Exact dimer ground states of a spin-½ chain with one dimer per cell

Each cell n ∈ ℤ has spins aₙ and bₙ of length ½ (ħ = 1), in that order. With Tₙ = aₙ + bₙ,

H = D + λV, D = Σₙ 0.5 Tₙ², V = Σₙ [aₙ₊₁·Tₙ + aₙ₊₂·Tₙ].

Singlets on these dimers have energy 0. Bracket the range −λ₋ ≤ λ ≤ λ₊ in which no state is lower.

Bounds are rounded outwards (lower ones down, upper ones up). Percentages come from the printed bounds.

If C is a spin, or a sum of spins, outside a dimer of total spin T, and has length at most ℓ, then −r T²/2 ≤ C·T ≤ ℓ T²/2, with r = 1 for ℓ = ½ and ℓ + 1 otherwise, the triplet being the worst case. H ≥ 0 as long as each dimer's term in D pays for its terms in λV.

For λ > 0, the terms of V, grouped by dimer, obey (aₙ₊₁ + aₙ₊₂)·Tₙ ≥ −2 Tₙ²/2, so λ₊ ≥ 1/2. H is also the sum of the translates of

0.13 T₁² + 0.15 T₂² + 0.19 T₃² + 0.03 T₄² + λ[0.26 a₂·T₁ + 0.36 a₃·T₂ + 0.3 a₄·T₃ + 0.08 a₅·T₄ + 0.36 a₃·T₁ + 0.3 a₄·T₂ + 0.34 a₅·T₃],

which on a₁…a₅ first turns negative at |λ| = 0.6659 for total spin ½, 0.7288 for 3/2, 1.0153 for 5/2 and 3.7566 for 7/2 (and no sooner for any other), so λ₊ ≥ 0.665.

Any state with ⟨λV⟩ < 0 wins once |λ| > ⟨D⟩/|⟨V⟩|. Trial states that gained little or nothing are left out. As a product state that repeats every cell, couple b₁ with a₂ to a singlet, so that ⟨b₁·a₂⟩ = −3/4. Per cell this has ⟨D⟩ = 3/4 and ⟨V⟩ = −3/4, so λ₊ ≤ 1. The best state of a finite run, with singlets elsewhere, gives λ₊ ≤ 0.9000 on a₁…b₄ (total spin 1), 0.8422 on a₁…b₅ (1) and 0.8185 on a₁…b₆ (1). Matrix-product states of bond dimension χ give λ₊ ≤ 0.52166/0.66844 ≤ 0.7805 (χ = 4), 0.49552/0.67666 ≤ 0.7324 (χ = 8) and 0.47339/0.65444 ≤ 0.7234 (χ = 16). The shares printed above for a₁…a₅ are rounded, so its optimized bound below is higher. Sharing each term among its copies in a cluster, equally or optimally, gives these lower bounds on λ₊:

best cluster tried of each length | equal shares | optimized | short of 0.7234 by | time
a₁…a₃ | 0.450 | 0.585 | 19% | 0.03 s
a₁…b₃ | 0.445 | 0.591 | 18% | 0.03 s
a₁…a₄ | 0.560 | 0.629 | 13% | 0.05 s
a₁…b₄ | 0.547 | 0.636 | 12% | 0.05 s
a₁…a₅ | 0.607 | 0.668 | 7.7% | 0.09 s
a₁…b₅ | 0.575 | 0.673 | 7.0% | 0.3 s
a₁…a₆ | 0.633 | 0.687 | 5.0% | 0.9 s
a₁…b₆ | 0.606 | 0.690 | 4.6% | 5 s

So 0.69 ≤ λ₊ ≤ 0.7234. The lower bound comes from the row a₁…b₆, and the upper from the state with χ = 16, by separate certificates that are not printed.

For λ < 0, the terms of −V, grouped by dimer, obey −(aₙ₊₁ + aₙ₊₂)·Tₙ ≥ −Tₙ²/2, so λ₋ ≥ 1.

As a product state that repeats every cell, point a₁, b₁ up. Per cell this has ⟨D⟩ = 1 and ⟨V⟩ = 1, so λ₋ ≤ 1. So λ₋ = 1 exactly.